Two strictly correlated electrons in a row of two model atoms

On a continuous line, the density ρ is a sum of normalized peaks, with weights 1 for exp(−|x|) and 1 for exp(−2|x − 3|). Pairs at distance d repel with w = 1/d. V is the least mean repulsion of any plan, a joint distribution of the two positions with density ρ.

Bounds on the repulsion are rounded outwards (lower ones down, upper ones up). Gaps come from the printed numbers.

Let N(x) be the mean number to the left of x. For falling, convex w, Seidl's plan is optimal (Colombo, De Pascale and Di Marino): draw t uniformly from (0, 1), and put the electrons where N(x) = t and t + 1. It keeps the count in every interval as steady as whole numbers allow. Here the electrons' territories meet at x = 2.00.

To bound its energy, cut t into K equal slices. Since w is convex, a pair's mean repulsion in a slice is at least w at its mean distance (Jensen), and at most the chord of w there, drawn across all distances that the positions' ranges allow (w at the least, if they are unbounded). For K = 5, with the chords from unrounded positions:
t | ranges of the positions | mean positions | repulsion ≥ | ≤
0 to 0.2 | −∞ to −0.92, 2.00 to 2.63 | −1.92, 2.36 | 0.233 | 0.343
0.2 to 0.4 | −0.92 to −0.23, 2.63 to 2.92 | −0.53, 2.79 | 0.301 | 0.309
0.4 to 0.6 | −0.23 to 0.22, 2.92 to 3.14 | 0.00, 3.03 | 0.330 | 0.335
0.6 to 0.8 | 0.22 to 0.88, 3.14 to 3.50 | 0.52, 3.30 | 0.359 | 0.373
0.8 to 1 | 0.88 to 2.00, 3.50 to ∞ | 1.43, 4.04 | 0.383 | 0.668

Averaging over the slices, with the last upper bound standing for V in gap/V:
K | V ≥ | V ≤ | gap/V | time
1 | 0.312 | no bound | – | <0.01 s
2 | 0.318 | 0.738 | 130% | <0.01 s
5 | 0.3212 | 0.4056 | 26% | 0.01 s
20 | 0.3232 | 0.3324 | 2.8% | 0.04 s
100 | 0.32389 | 0.32482 | 0.29% | 0.2 s
500 | 0.323986 | 0.324103 | 0.036% | 0.8 s

The dual certificate is the Kantorovich potential u, whose slope at x is the leftward force from the other electron when one is at x. With u(−∞) = 0, uncertified and from unrounded positions:
x | ρ | N(x) | the other | u′ | u
−3.5 | 0.015 | 0.015 | 2.1 | 0.032 | 0.181
−3 | 0.025 | 0.025 | 2.1 | 0.038 | 0.199
−2.5 | 0.041 | 0.041 | 2.2 | 0.046 | 0.220
−2 | 0.068 | 0.068 | 2.3 | 0.055 | 0.245
−1.5 | 0.11 | 0.112 | 2.4 | 0.065 | 0.275
−1 | 0.18 | 0.184 | 2.6 | 0.077 | 0.310
−0.5 | 0.30 | 0.304 | 2.8 | 0.092 | 0.352
0 | 0.50 | 0.501 | 3.0 | 0.109 | 0.402
0.5 | 0.31 | 0.700 | 3.3 | 0.129 | 0.462
1 | 0.20 | 0.825 | 3.6 | 0.152 | 0.532
1.5 | 0.16 | 0.913 | 3.9 | 0.169 | 0.613
2.5 | 0.41 | 1.143 | −1.3 | −0.071 | 0.660
3 | 1.0 | 1.475 | −0.1 | −0.107 | 0.615
3.5 | 0.38 | 1.801 | 0.9 | −0.146 | 0.552
4 | 0.14 | 1.923 | 1.6 | −0.168 | 0.472
4.5 | 0.055 | 1.970 | 1.8 | −0.141 | 0.393
5 | 0.022 | 1.987 | 1.9 | −0.107 | 0.332

Moving the peaks, with their shapes fixed (K = 200):
centres | V ≥ | V ≤
0, 1.5 | 0.52691 | 0.52738
0, 2.25 | 0.40760 | 0.40804
0, 4.5 | 0.22322 | 0.22350
0, 6 | 0.16809 | 0.16833